Ranking five arrangements of BeHeH⁵⁺ at R = 2 bohr

Two electrons move in the continuum around fixed charges Z = 4, 2 and 1. In atomic units Ĥ is the sum of h = −∇²/2 − ΣZ/r for each electron and the Coulomb energies among the electrons and among the centres. With R = 2, the shapes are:
(a) Be and H are each a distance R from He, at an angle of 90° (Cs)
(b) He and H are each a distance R from Be, at an angle of 120° (Cs)
(c) Be and He are each a distance R from H, at an angle of 120° (Cs)
(d) Be and H are each a distance R from He, at an angle of 120° (Cs)
(e) Be, He and H form an equilateral triangle of side R (Cs)
How are their lowest singlets and triplets ordered?

Bounds are rounded outwards (lower ones down, upper ones up). Widths come from the printed bounds.

Each shape's own Coulomb energy, and certified bounds on its lowest one-electron levels, are:

shape | centres' energy | lower bounds on the levels of h
(a) | 2/2 + 8/2 + 4/2.828 ≈ 6.414 | 1a′ −9.382, 2a′ −4.634, 3a′ −3.394
(b) | 4/2 + 8/2 + 2/3.464 ≈ 6.577 | 1a′ −9.557, 2a′ −4.449, 3a′ −3.600
(c) | 2/2 + 4/2 + 8/3.464 ≈ 5.309 | 1a′ −9.090, 2a′ −3.789, 3a′ −3.482
(d) | 2/2 + 8/2 + 4/3.464 ≈ 6.155 | 1a′ −9.297, 2a′ −4.593, 3a′ −3.276
(e) | 2/2 + 4/2 + 8/2 = 7 | 1a′ −9.508, 2a′ −4.674, 3a′ −3.698

The electrons' repulsion is positive, so filling those levels gives a lower bound, called bare. Bazley's bound restores part of the repulsion, by the Cauchy–Schwarz inequality 1/r₁₂ ≥ (Q r₁₂ Q)⁻¹ on a set Q of orbital pairs. Correlated Gaussians give the upper bound. If that lies below Bazley's bound ρ on the next level of the same symmetry (or a later one, if several are treated together), their residual, weighted by the inverse kinetic energy, gives a third lower bound (Temple and Lehmann). The lowest singlet has no node and so is totally symmetric, while for other spins the lower bounds are taken over every symmetry and Gaussians are tried in the likeliest. The leading configurations' weights are uncertified. Energies below include the centres' own, unrounded. Each enclosure's width is divided by the difference between the table's highest and lowest upper bounds, and braces group overlapping enclosures.

singlet | lowest found | bare | Bazley | best enclosure | width
(a) | ¹A′ (1a′)² 98% | −12.350 | −10.223 | [−9.9592565, −9.9592264] | 0.0036%
(b) | ¹A′ (1a′)² 98% | −12.537 | −10.399 | [−10.0842080, −10.0841792] | 0.0034%
(c) | ¹A′ (1a′)² 98% | −12.871 | −10.745 | [−10.5055222, −10.5055047] | 0.0021%
(d) | ¹A′ (1a′)² 98% | −12.440 | −10.318 | [−10.0883540, −10.0883271] | 0.0032%
(e) | ¹A′ (1a′)² 98% | −12.016 | −9.905 | [−9.6685886, −9.6685517] | 0.0044%

So (c) < (d) < (b) < (a) < (e), with (c) the lowest of these by at least 0.4171507. Of 10 comparisons with the upper bounds, the bare bounds settle 0, Bazley's 7 and the best 10. Without the centres' energy the order is (e) < (b) < (a) < (d) < (c).

triplet | lowest found | bare | Bazley | best enclosure | width
(a) | ³A′ 1a′ 2a′ 98% | −7.602 | −7.037 | [−6.995052, −6.994928] | 0.020%
(b) | ³A′ 1a′ 2a′ 98% | −7.429 | −6.844 | [−6.780566, −6.780397] | 0.028%
(c) | ³A′ 1a′ 2a′ 89% | −7.570 | −7.213 | [−7.196550, −7.196201] | 0.057%
(d) | ³A′ 1a′ 2a′ 98% | −7.736 | −7.179 | [−7.169322, −7.169219] | 0.017%
(e) | ³A′ 1a′ 2a′ 98% | −7.182 | −6.596 | [−6.588805, −6.588574] | 0.038%

So (c) < (d) < (a) < (b) < (e), with (c) the lowest of these by at least 0.026879. Of 10 comparisons with the upper bounds, the bare bounds settle 1, Bazley's 10 and the best 10. Without the centres' energy the order is (e) < (a) < (b) < (d) < (c).